Three-index conditions on a few orbitals: H₂GeN, (7e, 6o)

The model geometry is planar C2v, with these bond lengths in Å: Ge–N 1.73; each Ge–H 1.53. Angle: H1–Ge–H2 115°. H is the Coulomb Hamiltonian of 7 electrons in the 6 natural orbitals of a ²B₂ CASSCF/cc-pVDZ solution, with 17 inner orbitals (9 a₁, 1 a₂, 3 b₁, 4 b₂) kept full. This finite model is defined by its integrals in double precision, and its lower bounds say nothing about the continuum.

Orbitals (C2v labels; main atomic weights):
1 (a₁): on N; N 2s 86%
2 (a₁): σ(Ge–N); N 2p 65%, Ge 4p 20%
3 (b₁): π(Ge–N); N 2p 60%, Ge 4p 39%
4 (b₂): N 2p
5 (b₁): π*(Ge–N); Ge 4p 59%, N 2p 39%
6 (a₁): σ*(Ge–N); Ge 4s 28%, N 2p 27%, Ge 4p 23%

The determinant Φ with occupations |222100⟩ and unpaired spins up lies at −2130.8203 hartree. E is H's lowest doublet eigenvalue, in millihartree (mEh) from there, and −E will be called the correlation energy. On which orbitals must T1 and T2′ be imposed to mend the DQG lower bound?

Energy bounds are rounded outwards (lower ones down, upper ones up). The gaps and percentages that follow come from the printed numbers.

⟨H⟩ is linear in the one- and two-electron density matrices (the moments), so its minimum under conditions that every state obeys is a lower bound, here certified in interval arithmetic. The minimizing moments are called the optimum. With annihilators a, occupations n = a†a and their total N, ⟨B†B⟩ ≥ 0 for any linear combination B of monomials aa (D), a†a† (Q) or a†a (G). For aaa (T1) or a†aa (T2), the three-electron terms cancel in ⟨B†B + BB†⟩ ≥ 0. T2′ is ⟨B†B + CC†⟩ ≥ 0, where C is of type a†aa and B adds single annihilators to it. With S_z = S = 1/2, the sum rules are ⟨X(N↑ − 4)⟩ = ⟨X(N↓ − 3)⟩ = ⟨XS₊⟩ = 0 for X = 1 or a†a.

Full CI (49 ²B₂ functions) gives a state Ψ with the leading weights |222100⟩ 0.908, |220120⟩ 0.041, |211111⟩ 0.019, |221110⟩ 0.017, |202102⟩ 0.0075, |212101⟩ 0.0017 and occupations 1.996, 1.960, 1.877, 1.000, 0.126, 0.042. Ψ proves E ≤ −81.883 and is numerically exact, so a lower bound's gap to that is its own slack. DQG gives E ≥ −86.39 in 0.1 s, a gap of 4.507 mEh, or 5.5% of the correlation energy.

Restricted to k orbitals, T1 and T2′ are matrices with one row for each operator, or C(2k,3) + 2k C(2k,2) + 2k rows. The DQG optimum, with (uncertified) occupations 1.993, 1.954, 1.865, 1.006, 0.137, 0.045, violates them by over 10⁻⁵ on 8 of the 15 pairs, 19 of the 20 triples and 15 of the 15 quadruples of orbitals. An eigenvalue is the least value of a condition's mean square over B with coefficients of norm 1. Each line below adds the conditions on one of the most violated sets to DQG, or on all sets of a size at once, as separate matrices.
orbitals | rows | lowest eigenvalue | E ≥ | DQG gap closed
{3,6} | 32 | −0.00086 | −86.38 | 0.2%
{2,5} | 32 | −0.00065 | −86.39 | 0%
{2,3,5} | 116 | −0.0038 | −86.30 | 2.0%
{3,5,6} | 116 | −0.0030 | −86.32 | 1.6%
{2,5,6} | 116 | −0.0025 | −86.25 | 3.1%
{2,3,5,6} | 288 | −0.0079 | −85.03 | 30%
{1,2,3,5} | 288 | −0.0043 | −86.03 | 8.0%
{1,3,5,6} | 288 | −0.0039 | −85.94 | 10%
{2,3,4,5} | 288 | −0.0039 | −86.28 | 2.4%
all pairs | 480 | – | −86.37 | 0.4%
all triples | 2320 | – | −85.71 | 15%
all quadruples | 4320 | – | −84.07 | 51%

Now grow the best of those quadruples, 2 [σ(Ge–N)], 3 [π(Ge–N)], 5 [π*(Ge–N)] and 6 [σ*(Ge–N)], by adding each time the orbital that exposes the lowest eigenvalue. The DQG optimum violates T1 on the set. Take B₁ = a₅↑a₃↓a₂↓ and B₂ = a₆↓a₂↓a₂↑ (braces are anticommutators).
rounded mean of | Ψ | DQG
{B₁†, B₁} = n₂↓n₃↓n₅↑ + (1−n₂↓)(1−n₃↓)(1−n₅↑) = 1 − n₂↓ − n₃↓ − n₅↑ + n₂↓n₃↓ + n₂↓n₅↑ + n₃↓n₅↑ | 0.0079 | 0.0057
{B₂†, B₂} = n₂↑n₂↓n₆↓ + (1−n₂↑)(1−n₂↓)(1−n₆↓) | 0.0013 | −0.0003
{B₁†, B₂} = −[n₂↓ + (1−n₂↓)]a†₃↓a†₅↑a₆↓a₂↑ = −a†₃↓a†₅↑a₆↓a₂↑ | 0.0019 | 0.0032
The last column's −0.0003 for B₂ is already impossible, and the cross term makes it worse. For B = B₁ − 2B₂, ⟨B†B + BB†⟩ = 0.0057 − 4×0.0003 − 4×0.0032 = −0.0083, against 0.0055 in Ψ.
The DQG optimum violates T2′ on the set. Take B₁ = a†₆↓a₆↑a₅↑ and B₂ = a†₃↓a₆↑a₂↑.
rounded mean of | Ψ | DQG
{B₁†, B₁} = n₅↑n₆↑(1−n₆↓) + (1−n₅↑)(1−n₆↑)n₆↓ = n₆↓ + n₅↑n₆↑ − n₅↑n₆↓ − n₆↑n₆↓ | 0.0048 | 0.0032
{B₂†, B₂} = n₂↑(1−n₃↓)n₆↑ + (1−n₂↑)n₃↓(1−n₆↑) | 0.0011 | −0.0007
{B₁†, B₂} = [n₆↑ + (1−n₆↑)]a†₃↓a†₅↑a₆↓a₂↑ = a†₃↓a†₅↑a₆↓a₂↑ | −0.0019 | −0.0032
The last column's −0.0007 for B₂ is already impossible, and the cross term makes it worse. For B = B₁ + B₂, ⟨B†B + BB†⟩ = 0.0032 − 0.0007 − 2×0.0032 = −0.0039, against 0.0021 in Ψ. With 288 rows on {2,3,5,6} (0.3 s), E ≥ −85.03: 30% of the DQG gap is closed.

Adding orbital 1 or 4 would expose an eigenvalue of −0.0032 or −0.0012, so 1 [on N] is next. The previous optimum violates T1 on the enlarged set. Take B₁ = a₆↓a₂↓a₁↓ and B₂ = a₅↓a₃↓a₁↓.
rounded mean of | Ψ | optimum
{B₁†, B₁} = n₁↓n₂↓n₆↓ + (1−n₁↓)(1−n₂↓)(1−n₆↓) = 1 − n₁↓ − n₂↓ − n₆↓ + n₁↓n₂↓ + n₁↓n₆↓ + n₂↓n₆↓ | 0.0018 | 0.0021
{B₂†, B₂} = n₁↓n₃↓n₅↓ + (1−n₁↓)(1−n₃↓)(1−n₅↓) | 0.0016 | 0.0002
{B₁†, B₂} = [n₁↓ + (1−n₁↓)]a†₂↓a†₆↓a₅↓a₃↓ = a†₂↓a†₆↓a₅↓a₃↓ | 0.0013 | 0.0013
In the last column the cross term's size exceeds the Cauchy–Schwarz limit √(0.0021×0.0002) = 0.0006. For B = B₁ − 2B₂, ⟨B†B + BB†⟩ = 0.0021 + 4×0.0002 − 4×0.0013 = −0.0023, against 0.0030 in Ψ.
The previous optimum violates T2′ on the enlarged set. Take B₁ = n₂↓a₁↑, B₂ = a†₁↓a₆↓a₂↑ and B₃ = a†₁↓a₆↓a₁↑, with {B₁†, B₂} = 0.
rounded mean of | Ψ | optimum
{B₁†, B₁} = n₁↑n₂↓ + (1−n₁↑)n₂↓ = n₂↓ | 0.9793 | 0.9774
{B₂†, B₂} = (1−n₁↓)n₂↑n₆↓ + n₁↓(1−n₂↑)(1−n₆↓) | 0.0096 | 0.0116
{B₃†, B₃} = n₁↑(1−n₁↓)n₆↓ + (1−n₁↑)n₁↓(1−n₆↓) | 0.0004 | 0.0005
{B₁†, B₃} = [n₁↑n₂↓ + (1−n₁↑)n₂↓]a†₁↓a₆↓ = n₂↓a†₁↓a₆↓ | 0.0103 | 0.0193
{B₂†, B₃} = [(1−n₁↓)n₆↓ − n₁↓(1−n₆↓)]a†₂↑a₁↑ = −(n₁↓ − n₆↓)a†₂↑a₁↑ | 0.0006 | 0.0027
For B = B₁ + 7B₂ − 30B₃, the last column gives ⟨B†B + BB†⟩ = 0.9774 + 49×0.0116 + 900×0.0005 − 60×0.0193 − 420×0.0027 = −0.2962, against 0.9397 in Ψ. With 580 rows on {1,2,3,5,6} (0.7 s), E ≥ −82.592: 84% of the DQG gap is closed.

Orbital 4 [N 2p] comes last. The previous optimum violates T1 on the enlarged set. For B = a₅↑a₄↓a₄↑, {B†, B} = n₄↑n₄↓n₅↑ + (1−n₄↑)(1−n₄↓)(1−n₅↑) = 1 − n₄↑ − n₄↓ − n₅↑ + n₄↑n₄↓ + n₄↑n₅↑ + n₄↓n₅↑ has the rounded mean 0.0000 in Ψ, but −0.0004 in that optimum. With 1,024 rows on {1,2,3,4,5,6} (1.1 s), E ≥ −82.207: 93% of the DQG gap is closed, and 0.324 mEh (0.40% of the correlation energy) is left.

Leaving one orbital out loses part of the full gain, from DQG to T1 and T2′ on all orbitals:
orbital | occupation in Ψ | E ≥ | share of the full gain lost
1 [on N] | 1.996 | −84.75 | 61%
2 [σ(Ge–N)] | 1.960 | −85.78 | 85%
3 [π(Ge–N)] | 1.877 | −84.97 | 66%
4 [N 2p] | 1.000 | −82.592 | 9.2%
5 [π*(Ge–N)] | 0.126 | −85.01 | 67%
6 [σ*(Ge–N)] | 0.042 | −85.92 | 89%

So 5 of the 6 orbitals, with 57% of the rows, bring 91% of what all 6 gain.